Ising model on the pyrochlore lattice, with J₁, J₃, J₃′, J₄, J₅ and h

The infinite pyrochlore lattice has sites (0,0,0), (1,1,0), (1,0,1), (0,1,1), repeated with periods (2,2,0), (2,0,2) and (0,2,2), with metric R² = x² + y² + z². Each site has a spin σ = ±1, and H = Σ J σᵢσⱼ − Σ h σᵢ, counting each pair once, with couplings labelled by symmetry class.

class | R² | example | pairs per site
1 | 2 | (0,0,0) to (1,1,0) | 3
3 | 8 | (0,0,0) to (−2,2,0), no site at its midpoint | 3
3′ | 8 | (0,0,0) to (2,2,0), a site at its midpoint | 3
4 | 10 | (0,0,0) to (−3,1,0) | 6
5 | 14 | (0,0,0) to (3,2,1) | 12

Bound the ground-state energy per site, E₀, for (J₁, J₃, J₃′, J₄, J₅, h) = (5, −2, −3, −3, 1, 13), (3, 1, 2, 2, −2, 1), (20, 7, −7, −4, −1, 17), (20, 7, 2, 5, 7, 198) and (12, 11, −11, 2, −2, 36).

With spatial averages M = ⟨σ⟩ and C = ⟨σᵢσⱼ⟩, the energy per site is E = 3J₁C₁ + 3J₃C₃ + 3J₃′C₃′ + 6J₄C₄ + 12J₅C₅ − hM. An inequality that holds in every state of a small cluster can be averaged over all the cluster's symmetry images. That makes it a linear constraint on these moments in any configuration, periodic or not. Below, a, b, c, … are the values on a cluster's sites, in order, and brackets give the classes of their pairs. Each step adds a constraint that the last optimum violates, and minimizes E again. The steps were picked from a wider search, with the final certificate known.

For (5, −2, −3, −3, 1, 13), E = −13M + 15C₁ − 6C₃ − 9C₃′ − 18C₄ + 12C₅. Term by term, E ≥ −73 at the moments (M, C₁, C₃, C₃′, C₄, C₅) = (1, −1, 1, 1, 1, −1).
On the pair a (0,0,0), b (1,1,0) [in class 1], L₁ = ⟨(1−a)(1−b)⟩ = 1 − 2M + C₁ ≥ 0. It was −2 at the last optimum; now linear programming gives E ≥ −60 at (0, −1, 1, 1, 1, −1).
On the triangle a (0,0,0), b (−3,1,0), c (0,2,2) [ac in class 3′; ab in 4; bc in 5], ⟨(b+c−a)²⟩ = 3 − 2C₃′ − 2C₄ + 2C₅ ≥ 1, as the sum is odd, so L₂ = 1 − C₃′ − C₄ + C₅ ≥ 0. It was −2; now E ≥ −42 at (0, −1, 1, −1, 1, −1).
On (3,−1,0), (0,0,0), (1,1,0) [bc in 1; ac in 3; ab in 4], (b+c−a)² ≥ 1 gives L₃ = 1 + C₁ − C₃ − C₄ ≥ 0. It was −2; now E ≥ −30 at (0, −1, −1, −1, 1, −1).
On (0,0,0), (−3,1,0), (0,1,1) [ac in 1; ab, bc in 4], (a−b+c)² ≥ 1 gives L₄ = 1 + C₁ − 2C₄ ≥ 0. It was −2; now E ≥ −27 at (0, −1, 0, 0, 0, −1).
On (3,1,−2), (0,0,0), (2,3,1) [all pairs in class 5], (a+b+c)² ≥ 1 gives L₅ = 1 + 3C₅ ≥ 0. It was −2; now E ≥ −25 at (0, −1, 0, 2/3, 0, −1/3).
On (0,0,0), (1,1,0), (1,0,1) [all pairs in class 1], (a+b+c)² ≥ 1 gives L₆ = 1 + 3C₁ ≥ 0. It was −2; now E ≥ −73/3 at (1/3, −1/3, 1/3, 1/3, 1/3, −1/3).
On the tetrahedron a (0,0,0), b (−3,1,0), c (−3,0,1), d (0,2,2) [bc in 1; ad in 3′; ab, ac in 4; bd, cd in 5], ⟨(b+c+d−a−1)²⟩ = 5 − 4M + 2C₁ − 2C₃′ − 4C₄ + 4C₅ ≥ 1, so L₇ = 2 − 2M + C₁ − C₃′ − 2C₄ + 2C₅ ≥ 0. It was −2/3; now E ≥ −67/3 at (1/3, −1/3, 1, 1, −1/3, −1/3).
On the regular tetrahedron a (0,0,0), b (1,1,0), c (1,0,1), d (0,1,1) [all pairs in class 1], ⟨(a+b+c+d−1)²⟩ = 5 − 8M + 12C₁ ≥ 1, so L₈ = 1 − 2M + 3C₁ ≥ 0. It was −2/3; now E ≥ −43/2 at (1/2, 0, 1, 1, 0, 0).
The certificate is E + 43/2 = (3/2)L₂ + 6L₃ + (21/4)L₇ + (5/4)L₈ + (9/4)(1 − C₃′), in which no term is negative. From above, a search of periodic cells suggests σ = −1 only where x − y + z ≡ 2 mod 4 (4-site cell). Per cell 6 of 12, 0 of 12, 0 of 12, 12 of 24 and 24 of 48 pairs are antiparallel, which matches the optimum, so E₀ = −43/2.
Relative to the ordering energy (a uniformly random configuration’s energy minus this one’s), 43/2, the gap went 240%, 179%, 95%, 40%, 26%, 16%, 13%, 3.9%, 0, and dropping one constraint reopens it to 2.3% (L₂), 14% (L₃), 12% (L₇) or 3.9% (L₈).

For (3, 1, 2, 2, −2, 1), E = −M + 9C₁ + 3C₃ + 6C₃′ + 12C₄ − 24C₅. With L₁ to L₈, E ≥ −48 at (0, −1/3, −1, −1, −1, 1).
On (3,0,−1), (0,0,0), (2,3,1) [ab in 4; ac, bc in 5], (a+b−c)² ≥ 1 gives L₉ = 1 + C₄ − 2C₅ ≥ 0. It was −2; now E ≥ −24 at (0, −1/3, −1, −1, −1, 0).
On (0,0,0), (1,1,0), (2,2,0) [ab, bc in 1; ac in 3′], (a+b+c)² ≥ 1 gives L₁₀ = 1 + 2C₁ + C₃′ ≥ 0. It was −2/3; now E ≥ −43/2 at (1/2, 0, −1, −1, −1, 0).
On (0,0,0), (−3,1,0) [in class 4], L₁₁ = ⟨(1−a)(1−b)⟩ = 1 − 2M + C₄ ≥ 0. It was −1, but (1/2, 0, −1, −1, 0, 1/2) still reaches −43/2.
On (0,0,0), (−2,2,0), (−2,0,2) [all pairs in class 3], (a+b+c)² ≥ 1 gives L₁₂ = 1 + 3C₃ ≥ 0. It was −2; now E ≥ −39/2 at (1/2, 0, −1/3, −1, 0, 1/2).
On (0,0,0), (2,2,0), (2,0,2) [bc in 3; ab, ac in 3′], (a+b+c)² ≥ 1 gives L₁₃ = 1 + C₃ + 2C₃′ ≥ 0. It was −4/3; now E ≥ −18 at (0, −1/3, −1/3, −1/3, −1, 0).
The certificate is E + 18 = (5/2)L₆ + (1/2)L₈ + 12L₉ + 3L₁₃. Take σ = −1 only where 2x + y ≡ 0, 3 mod 4 (8-site cell). Per cell 16 of 24, 16 of 24, 16 of 24, 32 of 48 and 32 of 96 pairs are antiparallel, and the moments are (0, −1/3, −1/3, −1/3, −1/3, 1/3), so E₀ = −18.
Relative to the ordering energy, 18, the gap went 167%, 33%, 19%, 19%, 8.3%, 0, and dropping one constraint reopens it to 1.9% (L₈), 133% (L₉) or 8.3% (L₁₃). Dropping just L₆ costs nothing. The simpler choice of σ = +1 everywhere has moments (1, 1, 1, 1, 1, 1), so the certificate's nonzero terms are L₆ = 4, L₈ = 2 and L₁₃ = 4, and it lies (5/2)·4 + (1/2)·2 + 3·4 = 23 above the lower bound.

For (20, 7, −7, −4, −1, 17), E = −17M + 60C₁ + 21C₃ − 21C₃′ − 24C₄ − 12C₅. With L₁ to L₁₃, E ≥ −64 at (0, −1/3, −1/3, 1, 1/3, 2/3).
On the sites of L₁₃, (b+c−a)² ≥ 1 gives L₁₄ = 1 + C₃ − 2C₃′ ≥ 0. It was −4/3; now E ≥ −50 at (0, −1/3, −1/3, 1/3, 1/3, 2/3).
On (0,0,0), (1,1,0), (3,−2,1) [ab in 1; ac, bc in 5], (a+b−c)² ≥ 1 gives L₁₅ = 1 + C₁ − 2C₅ ≥ 0. It was −2/3; now E ≥ −46 at (0, −1/3, −1/3, 1/3, 1/3, 1/3).
On a (3,0,−1), b (3,−1,0), c (0,0,0), d (0,1,1), e (3,2,1), f (3,1,2) [ab, cd, ef in 1; ae, bf in 3; ac, af, bc, be, de, df in 4; ad, bd, ce, cf in 5], ⟨(a+b−c−2d+e+f)²⟩ = 9 + 8C₁ + 4C₃ − 8C₄ − 12C₅ ≥ 1, so L₁₆ = 2 + 2C₁ + C₃ − 2C₄ − 3C₅ ≥ 0. It was −2/3; now E ≥ −130/3 at (0, −1/3, −1/3, 1/3, 1/3, 1/9).
On a (0,0,0), b (−3,1,0), c (−3,0,1), d (0,1,1), e (0,2,2), add these lines, whose means follow the arrows:
  ad + bc + de → 3C₁
  ae → C₃′
  −(ab + ac + bd + cd) → −4C₄
  −(be + ce) → −2C₅
Over 2⁵ states the least sum is −2, so L₁₇ = 2 + 3C₁ + C₃′ − 4C₄ − 2C₅ ≥ 0. It was −2/9; now E ≥ −42 at (0, −1/3, −1/3, 1/3, 1/3, 0).
The certificate is E + 42 = (11/2)L₆ + (17/2)L₈ + (5/2)L₁₂ + (27/2)L₁₄ + 6L₁₇. Take σ = −1 only at (0,0,0), (2,2,0), (1,5,0), (0,1,1), (3,2,1), (1,4,1), (1,3,2), (0,3,3), with periods (2,0,2), (2,4,−2), (−2,4,2) (16-site cell). Per cell 32 of 48, 32 of 48, 16 of 48, 32 of 96 and 96 of 192 pairs are antiparallel, which matches the optimum, so E₀ = −42.
Relative to the ordering energy, 42, the gap went 52%, 19%, 9.5%, 3.2%, 0, and dropping one constraint reopens it to 13% (L₆), 13% (L₈), 12% (L₁₂), 31% (L₁₄) or 3.2% (L₁₇). For general couplings the multipliers are 12J₅ − 3J₄ on L₄, (2J₁ + 2J₄ + 4J₅ − h)/2 on L₆, h/2 on L₈, (2J₃ + J₃′ + 2J₅)/2 on L₁₂, (−3J₃′ − 6J₅)/2 on L₁₄ and −6J₅ on L₁₇. Varying h alone, the proof holds for 0 ≤ h ≤ 28.

For (20, 7, 2, 5, 7, 198), E = −198M + 60C₁ + 21C₃ + 6C₃′ + 30C₄ + 84C₅. With L₁ to L₁₇, E ≥ −139 at (2/3, 1/3, −1/3, −1/3, 1/3, −1/3).
On (0,0,0), (−2,2,0) [in class 3], L₁₈ = ⟨(1−a)(1−b)⟩ = 1 − 2M + C₃ ≥ 0. It was −2/3; now E ≥ −130 at (1/2, 0, 0, −1/2, 0, −1/3).
On the tetrahedron a (−2,−2,0), b (0,0,0), c (1,0,1), d (0,1,1) [bc, bd, cd in 1; ab in 3′; ac, ad in 5], ⟨(a+b+c+d−1)²⟩ = 5 − 8M + 6C₁ + 2C₃′ + 4C₅ ≥ 1, so L₁₉ = 2 − 4M + 3C₁ + C₃′ + 2C₅ ≥ 0. It was −7/6; now E ≥ −1081/9 at (13/27, 1/27, −1/27, 13/27, −1/27, −1/3).
On a (0,0,0), b (−2,2,0), c (−1,3,0), d (1,0,1), e (−2,1,3), add:
  −2(a + b + c + d + e) → −10M
  ad + bc → 2C₁
  ab → C₃
  ac + be → 2C₄
  ae + bd + cd + ce + de → 5C₅
Over 2⁵ states the least sum is −4, so L₂₀ = 4 − 10M + 2C₁ + C₃ + 2C₄ + 5C₅ ≥ 0. It was −68/27; now E ≥ −423/5 at (1/2, 0, 0, −2/5, 0, 1/5).
On the tetrahedron a (0,−1,−1), b (0,0,0), c (2,2,0), d (2,0,2) [ab in 1; cd in 3; bc, bd in 3′; ac, ad in 5], ⟨(a+b+c+d−1)²⟩ = 5 − 8M + 2C₁ + 2C₃ + 4C₃′ + 4C₅ ≥ 1, so L₂₁ = 2 − 4M + C₁ + C₃ + 2C₃′ + 2C₅ ≥ 0. It was −2/5; now E ≥ −84 at (1/2, 0, 0, 0, 1/2, 0).
On a (3,−1,0), b (0,0,0), c (1,1,0), d (3,−2,1), e (0,−2,2), f (2,1,3), add:
  −3(a + b + c + d + e + f) → −18M
  ad + bc → 2C₁
  ac + be → 2C₃
  ab + cf + de → 3C₄
  ae + af + bd + bf + cd + ce + df + ef → 8C₅
Over 2⁶ states the least sum is −7, so L₂₂ = 7 − 18M + 2C₁ + 2C₃ + 3C₄ + 8C₅ ≥ 0. It was −1/2; now E ≥ −573/7 at (2/7, −1/7, −1/3, 1/21, 1/3, −5/21).
On the tetrahedron a (2,0,−2), b (2,−2,0), c (0,0,0), d (0,1,1) [cd in 1; ab, ac, bc in 3; ad, bd in 5], ⟨(a+b+c+d−1)²⟩ = 5 − 8M + 2C₁ + 6C₃ + 4C₅ ≥ 1, so L₂₃ = 2 − 4M + C₁ + 3C₃ + 2C₅ ≥ 0. It was −16/21; now E ≥ −245/3 at (1/3, −1/9, −1/9, −1/9, 1/9, −1/9).
The certificate is E + 245/3 = (31/3)L₈ + (1/6)L₁₉ + 8L₂₀ + (35/12)L₂₁ + (14/3)L₂₂ + (1/4)L₂₃. Take σ = −1 only where x − z ≡ 0 mod 3 (12-site cell). Per cell 20 of 36, 20 of 36, 20 of 36, 32 of 72 and 80 of 144 pairs are antiparallel, which matches the optimum, so E₀ = −245/3.
Relative to the ordering energy, 245/3, the gap went 70%, 59%, 47%, 3.6%, 2.9%, 0.23%, 0, and dropping one constraint reopens it to 5.2% (L₈), 0.036% (L₁₉), 6.5% (L₂₀), 1.4% (L₂₁), 2.9% (L₂₂) or 0.23% (L₂₃). The simpler choice of σ = −1 only where x − y + z ≡ 2 mod 4 (4-site cell) has moments (1/2, 0, 1, 1, 0, 0), so the certificate's nonzero terms are L₁₉ = 1, L₂₁ = 3 and L₂₃ = 3, and it lies (1/6)·1 + (35/12)·3 + (1/4)·3 = 29/3 above the lower bound.

For (12, 11, −11, 2, −2, 36), E = −36M + 36C₁ + 33C₃ − 33C₃′ + 12C₄ − 24C₅. With L₁ to L₂₃, E ≥ −50 at (1/3, −1/9, −1/3, 1/3, −1/3, 1/3).
On the regular tetrahedron a (0,0,0), b (2,2,0), c (2,0,2), d (0,2,2) [bc, bd, cd in 3; ab, ac, ad in 3′], ⟨(b+c+d−a−1)²⟩ = 5 − 4M + 6C₃ − 6C₃′ ≥ 1, so L₂₄ = 2 − 2M + 3C₃ − 3C₃′ ≥ 0. It was −2/3; now E ≥ −46 at (0, −1/3, −1/3, 1/3, −1, 0).
On a (0,0,0), b (1,1,0), c (2,2,0), d (1,0,1), e (0,1,1), f (3,2,1), g (2,3,1), k (2,0,2), l (3,1,2), m (0,2,2), o (1,3,2), p (2,1,3), r (1,2,3) [ab, ad, ae, bc, bd, be, cf, cg, de, dk, em, fg, fl, go, kl, kp, lp, mo, mr, or, pr in 1; bf, bg, bk, bm, cd, ce, cl, co, dl, dm, dp, ek, eo, er, fk, fo, fp, gl, gm, gr, kr, lr, mp, op in a further class 2, with R² = 6; bl, bo, ck, cm, df, dr, eg, ep, fr, gp, km, lo in 3; ac, ak, am in 3′; bp, br, cp, cr, dg, do, ef, el, fm, gk, ko, lm in 4; af, ag, al, ao, ap, ar in 5], ⟨(2c+f+g+2k+l+2m+o+p+r−2a−b−d−e−2)²⟩ = 29 − 28M + 42C₁ + 18C₃ − 24C₃′ + 12C₄ − 24C₅ ≥ 1, so L₂₅ = 14 − 14M + 21C₁ + 9C₃ − 12C₃′ + 6C₄ − 12C₅ ≥ 0. It was −6; now E ≥ −776/21 at (1/3, 1/21, −1/3, 1/9, −1/3, 1/3).
On the sites of L₂₃, ⟨(a+b+c−d−1)²⟩ = 5 − 4M − 2C₁ + 6C₃ − 4C₅ ≥ 1, so L₂₆ = 2 − 2M − C₁ + 3C₃ − 2C₅ ≥ 0. It was −8/21; now E ≥ −1648/45 at (11/45, 1/45, −1/3, 23/135, −23/45, 11/45).
On the sites of L₂₅, ⟨(3c+f+g+3k+l+3m+o+p+r−3a−b−d−e−2)²⟩ = 49 − 36M + 54C₁ + 48C₃ − 54C₃′ + 24C₄ − 36C₅ ≥ 1, so L₂₇ = 8 − 6M + 9C₁ + 8C₃ − 9C₃′ + 4C₄ − 6C₅ ≥ 0. It was −44/45; now E ≥ −36 at (3/7, 1/21, −1/7, 5/21, −1/7, 1/3).
On the sites of L₂₅, ⟨(3c+f+g+3k+l+3m+o+p+r−2a−b−d−e−3)²⟩ = 49 − 60M + 48C₁ + 48C₃ − 36C₃′ + 24C₄ − 24C₅ ≥ 1, so L₂₈ = 4 − 5M + 4C₁ + 4C₃ − 3C₃′ + 2C₄ − 2C₅ ≥ 0. It was −4/21; now E ≥ −896/25 at (11/25, 3/25, −1/25, 1/3, −3/25, 11/25).
On the sites of L₂₅, ⟨(3c+f+g+3k+l+3m+o+p+r−3a−b−d−e−4)²⟩ = 61 − 72M + 54C₁ + 48C₃ − 54C₃′ + 24C₄ − 36C₅ ≥ 1, so L₂₉ = 10 − 12M + 9C₁ + 8C₃ − 9C₃′ + 4C₄ − 6C₅ ≥ 0. It was −16/25; now E ≥ −752/21 at (1/3, −1/21, −5/21, 13/63, 1/21, 1/3).
The certificate is E + 752/21 = (22/7)L₂₄ + (10/7)L₂₅ + (9/7)L₂₆ + (8/21)L₂₇ + (6/7)L₂₈ + (1/21)L₂₉. Take σ = −1 only at (0,0,0), (−3,1,0), (5,1,0), (2,2,0), (0,−3,1), (0,1,1), (3,2,1), (0,5,1), (1,3,2), (−1,0,3), (3,0,3), (0,0,4), with periods (2,2,4), (−2,4,2), (4,4,−4) (36-site cell). Per cell 60 of 108, 72 of 108, 48 of 108, 84 of 216 and 168 of 432 pairs are antiparallel, and the moments are (1/3, −1/9, −1/3, 1/9, 2/9, 2/9), so −752/21 ≤ E₀ ≤ −100/3. The gap, (10/7)·(4/3) + (8/21)·(8/9) + (6/7)·(2/9) + (1/21)·(8/9) = 52/21, comes from L₂₅ = 4/3, L₂₇ = 8/9, L₂₈ = 2/9 and L₂₉ = 8/9. The search did not close it.
Relative to the ordering energy, 100/3, the gap went 50%, 38%, 11%, 9.9%, 8.0%, 7.5%, 7.4%, and dropping one constraint widens it to 11% (L₂₄), 9.6% (L₂₅), 9.4% (L₂₆), 8.6% (L₂₇), 8.0% (L₂₈) or 7.5% (L₂₉). The simpler choice of σ = −1 only at (0,0,0), (2,2,0), (2,−1,1), (−1,1,2), (3,1,2), (0,−1,3), (1,2,3), (1,0,5), with periods (4,4,0), (4,0,4), (0,4,4) (32-site cell) has moments (1/2, 0, 0, 1/4, 1/4, 3/8), so the certificate's nonzero terms are L₂₄ = 1/4, L₂₅ = 1, L₂₆ = 1/4, L₂₇ = 3/2, L₂₈ = 1/2 and L₂₉ = 1/2, and it lies (22/7)·(1/4) + (10/7)·1 + (9/7)·(1/4) + (8/21)·(3/2) + (6/7)·(1/2) + (1/21)·(1/2) = 299/84 above the lower bound.

The searches whose results were kept took 3 s.